Casimir bounds for Mn₈Cr₅ as a 13-site fragment of the kagome lattice

Sites 1, 2, 3, 4, 11 are Cr³⁺ (s = 3/2); sites 5…10, 12, 13 are Mn²⁺ (s = 5/2). H = Σ J Sᵢ·Sⱼ over 19 bonds (model values, cm⁻¹):
J = 10 on 1–2, 2–3, 3–4
J = 8 on 1–5, 2–5, 3–6, 4–6, 8–11, 9–11, 11–12, 11–13
J = 2 on 5–7, 5–8, 6–9, 6–10, 7–8, 8–9, 9–10, 12–13
Bound E₀, the lowest of its 1.7×10⁹ energies, by splitting H into solvable pieces.

Bounds, including those in the coupled state's steps, are rounded outwards (lower ones down, upper ones up). Gaps, the slack and its shares come from the printed numbers.

If H is a sum of pieces, E₀ is at least the sum of their lowest eigenvalues. S(A) sums the spins on the sites A, so S(A)² = Σ s(s+1) + 2Σ Sᵢ·Sⱼ. Two such spins of sizes a and b, coupled to c (written a ⊗ b → c), have S(A)·S(B) = [c(c+1) − a(a+1) − b(b+1)]/2. Images are under the 4 symmetries generated by (12 13) and (1 4)(2 3)(5 6)(7 10)(8 9).

Minimizing each bond, E₀ ≥ −3×10×(3/2)×(3/2 + 1) − 8×8×(3/2)×(5/2 + 1) − 8×2×(5/2)×(5/2 + 1) = −588.5. That would need S₈·S(5,7,9,11) = −3×8.75 − 5.25 = −31.5, below its minimum −25.

A star is a site with some of its neighbours. A linear program shares the couplings among stars:
  2 S₅·S(1,2,7,8) ≥ −2×(5/2)×(8 + 1) = −45; likewise S₆·S(3,4,9,10)
  7 S₁₁·S(8,9,12,13) ≥ −7×(3/2)×(10 + 1) = −115.5
  5 S₂·S(1,3,5) ≥ −5×(3/2)×(11/2 + 1) = −48.75; likewise S₃·S(2,4,6)
  S₈·S(7,9,11) ≥ −(5/2)×(13/2 + 1) = −18.75; likewise S₉·S(8,10,11)
  5 S₁·S(2,5) ≥ −5×(3/2)×(4 + 1) = −37.5; likewise S₄·S(3,6)
  S₅·S(1,2) ≥ −(5/2)×(3 + 1) = −10; likewise S₆·S(3,4)
  S₁₂·S(11,13) ≥ −(5/2)×(4 + 1) = −12.5; likewise S₁₃·S(11,12)
  S₇·S₈ ≥ −(5/2)×(5/2 + 1) = −8.75; likewise S₉·S₁₀
Pairs in several pieces get their full J: 2×5 = 10 on 1–2, 2–3; 5 + 2 + 1 = 8 on 1–5, 2–5; 2×1 = 2 on 7–8, 8–9, 12–13; 7 + 1 = 8 on 8–11, 11–12 (and pairs equivalent by symmetry). So E₀ ≥ −2×45 − 115.5 − 2×48.75 − 2×18.75 − 2×37.5 − 2×10 − 2×12.5 − 2×8.75 = −478. No weights do better: ⟨Sᵢ·Sⱼ⟩ = −2.5 on 1–2, 3–4; −5 on 1–5, 2–5, 3–6, 4–6; −2.25 on 2–3; −6.25 on 5–7, 5–8, 6–9, 6–10, 8–9; −8.75 on 7–8, 9–10; −3.75 on 8–11, 9–11; −4.5 on 11–12, 11–13; −8 on 12–13 obeys all such inequalities at this energy. But it makes S(5,7,8)² = 26.25 + 2×(−2×6.25 − 8.75) = −16.25, below its minimum 0.75.

Adding triangles:
  6 S₁₁·S(8,9,12,13) ≥ −6×(3/2)×(10 + 1) = −99
  4 S(1,2,5)² ≥ 4×(1/2)×(3/2) = 3; likewise S(3,4,6)²
  2 S₂·S(1,3) ≥ −2×(3/2)×(3 + 1) = −12; likewise S₃·S(2,4)
  S(5,7,8)² ≥ (1/2)×(3/2) = 0.75; likewise S(6,9,10)²
  S(8,9,11)² ≥ (1/2)×(3/2) = 0.75
  S(11,12,13)² ≥ (1/2)×(3/2) = 0.75
  6 S₂·S₃ ≥ −6×(3/2)×(3/2 + 1) = −22.5
Pairs in several pieces get their full J: 8 + 2 = 10 on 1–2; 6 + 2×2 = 10 on 2–3; 6 + 2 = 8 on 8–11, 11–12 (and pairs equivalent by symmetry). Subtract the squares' s(s+1) terms, 18×3.75 + 18×8.75 = 225. So E₀ ≥ −99 + 2×3 − 2×12 + 2×0.75 + 0.75 + 0.75 − 22.5 − 225 = −361.5.

S(A)², S(B)² and S(A)·S(B) commute, so mixed pieces are solvable too, bonded or not:
  −(1/2) S(2,3)·S(1,4,5,6) + 2 S(2,3)² is least at 1 ⊗ 8 → 9: −(1/2)×8 + 2×2 = 0
  −(1/2) S(8,9)·S(11,12,13) + (3/20) S(8,9)² + (11/40) S(11,12,13)² is least at 5 ⊗ 9/2 → 19/2: −(1/2)×(45/2) + (3/20)×30 + (11/40)×(99/4) = 9/160
  (159/20) S₁₁·S(8,9,12,13) + (23/40) S(8,9,12,13)² is least at 3/2 ⊗ 10 → 17/2: (159/20)×(−33/2) + (23/40)×110 = −2717/40
  −(1/2) S(12,13)·S(8,9,11) + (3/20) S(12,13)² + (11/40) S(8,9,11)² is least at 5 ⊗ 9/2 → 19/2: −(1/2)×(45/2) + (3/20)×30 + (11/40)×(99/4) = 9/160
  (15/4) S₂·S(1,3,5) + (5/8) S(1,3,5)² is least at 3/2 ⊗ 9/2 → 3: (15/4)×(−33/4) + (5/8)×(99/4) = −495/32 [2 images]
  −(3/4) S₂·S(3,4,6) + (11/8) S(3,4,6)² is least at 3/2 ⊗ 1/2 → 2: −(3/4)×(3/4) + (11/8)×(3/4) = 15/32 [2 images]
  4 S₁·S(2,5) + S(2,5)² is least at 3/2 ⊗ 3 → 3/2: 4×(−6) + 12 = −12 [2 images]
  S(5,7,8)² ≥ (1/2)×(3/2) = 3/4; likewise S(6,9,10)²
  −(3/20) S₈·S₁₂ ≥ −(3/20)×(5/2)×(5/2) = −15/16; likewise S₈·S₁₃, S₉·S₁₂ and S₉·S₁₃
Pairs in several pieces get their full J: 4 + 15/4 + 11/4 − 1/2 = 10 on 1–2; 5/4 − 1/2 − 3/4 = 0 on 1–3, 2–6; 4 + 11/4 + 5/4 = 8 on 1–5; 4 + 2×15/4 − 2×3/4 = 10 on 2–3; 15/4 + 11/4 + 2 − 1/2 = 8 on 2–5; 23/20 + 11/20 + 3/10 = 2 on 8–9, 12–13; 159/20 + 11/20 − 1/2 = 8 on 8–11, 11–12; 23/20 − 3/20 − 2×1/2 = 0 on 8–12 (and pairs equivalent by symmetry). Subtract the squares' s(s+1) terms, (291/20)×(15/4) + 16×(35/4) = 3113/16. So E₀ ≥ 9/160 − 2717/40 + 9/160 − 2×495/32 + 2×15/32 − 2×12 + 2×3/4 − 4×15/16 − 3113/16 = −2549/8.

Any state's mean energy bounds E₀ from above. A collinear state with 3, 4, 5, 10, 11 down frustrates 1–2, 3–4, 6–9, 7–8, 8–9, 12–13 and gives −8×30 − 22.5 − 4×12.5 + 4×12.5 + 2×22.5 = −217.5. In a coupled state Sᵢ acts as gᵢS(A) (projection theorem), with g = 1 at first. Joining A to B adds the energy K times the product S(A)·S(B), where K = Σ J gᵢgⱼ over the bonds between them:
  Align S(8,9,12,13) to 10: g = 1/4, inner bonds 2×2×6.25 = 25.
  Align S(10,11) to 4: g = 3/8 for s = 3/2 and 5/8 for s = 5/2.
  S₄ with S₆, 3/2 ⊗ 5/2 → 1: product (2 − 3.75 − 8.75)/2 = −5.25, K = 8, energy −42; g scales by (3.75 − 5.25)/2 = −3/4 and 7/4.
  S₂ with S(4,6), 3/2 ⊗ 1 → 5/2: product (8.75 − 3.75 − 2)/2 = 1.5, K = 0, energy 0; g scales by (3.75 + 1.5)/8.75 = 3/5 and 2/5.
  S(2,4,6) with S₃, 5/2 ⊗ 3/2 → 1: product (2 − 8.75 − 3.75)/2 = −5.25, K = 10×(3/5) + 10×(−3/10) + 8×(7/10) = 8.6, energy −45.15; g scales by (8.75 − 5.25)/2 = 7/4 and −3/4.
  S₁ with S(2,3,4,6), 3/2 ⊗ 1 → 3/2: product (3.75 − 3.75 − 2)/2 = −1, K = 10×(21/20) = 10.5, energy −10.5; g scales by (3.75 − 1)/3.75 = 11/15 and 4/15.
  S(1,2,3,4,6) with S₅, 3/2 ⊗ 5/2 → 1: product (2 − 3.75 − 8.75)/2 = −5.25, K = 8×(11/15) + 8×(7/25) = 608/75, energy −42.56; g scales by (3.75 − 5.25)/2 = −3/4 and 7/4.
  S(1…6) with S₇, 1 ⊗ 5/2 → 5/2: product (8.75 − 2 − 8.75)/2 = −1, K = 2×(7/4) = 3.5, energy −3.5; g scales by (2 − 1)/8.75 = 4/35 and 31/35.
  S(1…7) with S(8,9,12,13), 5/2 ⊗ 10 → 15/2: product (63.75 − 8.75 − 110)/2 = −27.5, K = 2×(1/5)×(1/4) + 2×(−7/250)×(1/4) + 2×(1/4)×(31/35) = 1851/3500, energy < −14.54; g scales by (8.75 − 27.5)/63.75 = −5/17 and 22/17.
  S(1…9,12,13) with S(10,11), 15/2 ⊗ 4 → 7/2: product (15.75 − 63.75 − 20)/2 = −34, K = 2×(7/850)×(5/8) + 4×8×(11/34)×(3/8) + 2×(11/34)×(5/8) = 1461/340, energy −146.1.
So E₀ ≤ 25 − 42 − 45.15 − 10.5 − 42.56 − 3.5 − 14.54 − 146.1 = −279.35, with S = 7/2.

method | certified E₀ | relative gap to −291.86
19 bonds | ≥ −588.50 | 102%
+ 69 stars | ≥ −478.00 | 64%
+ 6 triangles | ≥ −361.50 | 24%
16 pieces as above | ≥ −318.63 | 9.2%
best mixed pieces found on pairs, ≤ 6 connected sites, stars or bicliques (1 s) | ≥ −315.87 | 8.2%
SDP, ⟨O†O⟩ ≥ 0 for O linear in the spins (37 moments, <0.1 s) | ≥ −369.31 | 27%
SDP, O quadratic (1241 moments, 1 s) | ≥ −296.83 | 1.7%
collinear | ≤ −217.50 | 25%
coupled | ≤ −279.35 | 4.3%
matrix-product state (80 multiplets kept, S = 9/2, 8 s) | ≤ −291.86 | 0

Uncertified ⟨Sᵢ·Sⱼ⟩, averaged over images, in the matrix-product state (coupled state in brackets): −0.78 (0.26) on 1–2, −3.55 (−4.55) on 1–5, −2.69 (−3.15) on 2–3, −2.74 (−2.57) on 2–5, −3.40 (−0.96) on 5–7, −1.59 (−0.59) on 5–8, −5.66 (−6.48) on 7–8, 5.37 (6.25) on 8–9, −3.95 (−4.13) on 8–11, −4.14 (−4.13) on 11–12, 6.25 (6.25) on 12–13. The last split's slack, −291.86 + 318.625 = 26.765, divides among its pieces by how far their means in that state (from unrounded correlations) exceed their minima:
piece | mean | minimum | share with images
S(5,7,8)² | 4.94 | 0.75 | 31%
−0.5 S(2,3)·S(1,4,5,6) + 2 S(2,3)² | 5.3 | 0 | 20%
−0.75 S₂·S(3,4,6) + 1.375 S(3,4,6)² | 3.1 | 15/32 | 20%
4 S₁·S(2,5) + S(2,5)² | −10.27 | −12 | 13%
3.75 S₂·S(1,3,5) + 0.625 S(1,3,5)² | −14.50 | −495/32 | 7%
−0.5 S(12,13)·S(8,9,11) + 0.15 S(12,13)² + 0.275 S(8,9,11)² | 1.2 | 9/160 | 4%
−0.5 S(8,9)·S(11,12,13) + 0.15 S(8,9)² + 0.275 S(11,12,13)² | 0.97 | 9/160 | 3%
−0.15 S₈·S₁₂ | −0.90 | −0.9375 | 1%
7.95 S₁₁·S(8,9,12,13) + 0.575 S(8,9,12,13)² | −67.79 | −67.925 | 1%